The order of the low levels of He₃H⁵⁺ (line, R = 2.5 bohr)

Two electrons move in the continuum around fixed nuclei: He(1), He(2), H and He(3) lie on a line in that order, with spacing R, where R = 2.5. In atomic units Ĥ = h₁ + h₂ + 1/r₁₂, with h = −∇²/2 − 2/r_He(1) − 2/r_He(2) − 1/r_H − 2/r_He(3). Energies omit the nuclear repulsion, 2·2/2.5 + 4/2.5 + 2/5 + 4/5 + 4/7.5 ≈ 4.933. The point group is C∞v, of whose rotations about the z axis only multiples of 45° are used to sort the states. Levels are numbered 1¹Σ⁺, 2¹Σ⁺, … in each sector. How much of their order can be proved?

Bounds are rounded outwards (lower ones down, upper ones up). Gaps come from the printed numbers.

The states of h below −1.21 are counted by the eigenvalues above 1 of its Birman–Schwinger kernel. Expanding that in 1540 Sturmians, with a bound on the rest, shows that eigenvalue number 20 is at most 0.979, so there are only 19: 9×σ + 4×π + δ. Gaussian orbitals |i⟩ approximate those, and π + 2×σ more allow for correlation. Bounds on their residuals prove h ≥ Σ eᵢ|i⟩⟨i| − 1.21(1 − P), where P projects on all 23. These are the main ones used below, with their radius about the centre of charge, their mean inverse distance from each kind of centre (which shows where they sit) and their e:

orbital | √⟨r²⟩ | ⟨1/r_He(1)⟩ | ⟨1/r_He(2)⟩ | ⟨1/r_H⟩ | ⟨1/r_He(3)⟩ | e
1σ | 1.59 | 0.48 | 1.90 | 0.39 | 0.20 | −3.621
2σ | 3.49 | 1.91 | 0.54 | 0.22 | 0.14 | −3.259
3σ | 3.92 | 0.14 | 0.21 | 0.43 | 1.96 | −3.086
4σ | 1.97 | 0.23 | 0.47 | 1.14 | 0.43 | −2.399

Without repulsion a configuration has its bare energy, the sum of its e. A state with an electron outside P is only known to lie above −3.621 − 1.21 = −4.831, a ceiling on every bound from these orbitals. Bazley's projection restores part of the repulsion: by Cauchy–Schwarz, 1/r₁₂ is at least the operator that is (Q r₁₂ Q)⁻¹ on a set Q of configurations and 0 elsewhere, so that replacement lowers every level. Here Q holds all 529 products, and the true Ĥ in the same space gives upper bounds (32 s). Each gap is relative to the level's distance below the one-electron ion at −3.618.

level | leading configuration (uncertified) | its bare energy | lower | upper | gap
1¹Σ⁺ | 1σ 2σ 56% | −3.621 − 3.259 = −6.880 | −6.536 | −6.512 | 0.83%
1³Σ⁺ | 1σ 3σ 99% | −3.621 − 3.086 = −6.707 | −6.509 | −6.501 | 0.28%
2¹Σ⁺ | 1σ 3σ 92% | −3.621 − 3.086 = −6.707 | −6.509 | −6.500 | 0.31%
2³Σ⁺ | 1σ 2σ 99% | −3.621 − 3.259 = −6.880 | −6.481 | −6.466 | 0.53%
3¹Σ⁺ | 2σ 3σ over 99% | −3.259 − 3.086 = −6.345 | −6.203 | −6.194 | 0.35%
3³Σ⁺ | 2σ 3σ over 99% | −3.259 − 3.086 = −6.345 | −6.202 | −6.194 | 0.31%
4¹Σ⁺ | (1σ)² 58% | −3.621 − 3.621 = −7.242 | −6.152 | −6.034 | 4.9%
4³Σ⁺ | 1σ 4σ 93% | −3.621 − 2.399 = −6.020 | −5.654 | −5.640 | 0.69%
5¹Σ⁺ | 1σ 4σ 80% | −3.621 − 2.399 = −6.020 | −5.632 | −5.602 | 1.5%

The same calculation puts every other level at −5.585 or above, so exactly 5·1 + 4·3 = 17 states lie lower, counting each level's spin and spatial degeneracy. The proved order is 1¹Σ⁺ < {1³Σ⁺, 2¹Σ⁺} < 2³Σ⁺ < {3¹Σ⁺, 3³Σ⁺} < 4¹Σ⁺ < 4³Σ⁺ < 5¹Σ⁺, with overlapping enclosures in braces. Repulsion puts 3³Σ⁺ below 4¹Σ⁺, although 2σ 3σ starts 0.897 above (1σ)².

Separate Temple–Lehmann bounds with correlated Gaussians, listed only where they beat Bazley's and at least halve the gap, narrow 1³Σ⁺ to [−6.5028, −6.5016] and 2³Σ⁺ to [−6.46861, −6.46786].

Where one configuration makes up at least half of both a triplet and a singlet of the same symmetry, the best of these enclosures test Hund's rule. The means are those of the pure configuration in each spin:

configuration | levels | ⟨r₁₂⟩ | ⟨1/r₁₂⟩ | singlet − triplet | lower level
1σ 3σ | 1³Σ⁺, 2¹Σ⁺ | 5.14, 5.14 | 0.201, 0.202 | [−0.0074, 0.0028] | undecided
1σ 2σ | 2³Σ⁺, 1¹Σ⁺ | 2.61, 2.24 | 0.414, 0.621 | [−0.06814, −0.04339] | singlet
2σ 3σ | 3³Σ⁺, 3¹Σ⁺ | 7.19, 7.19 | 0.143, 0.143 | [−0.009, 0.008] | undecided
1σ 4σ | 4³Σ⁺, 5¹Σ⁺ | 2.89, 2.81 | 0.401, 0.454 | [0.008, 0.052] | triplet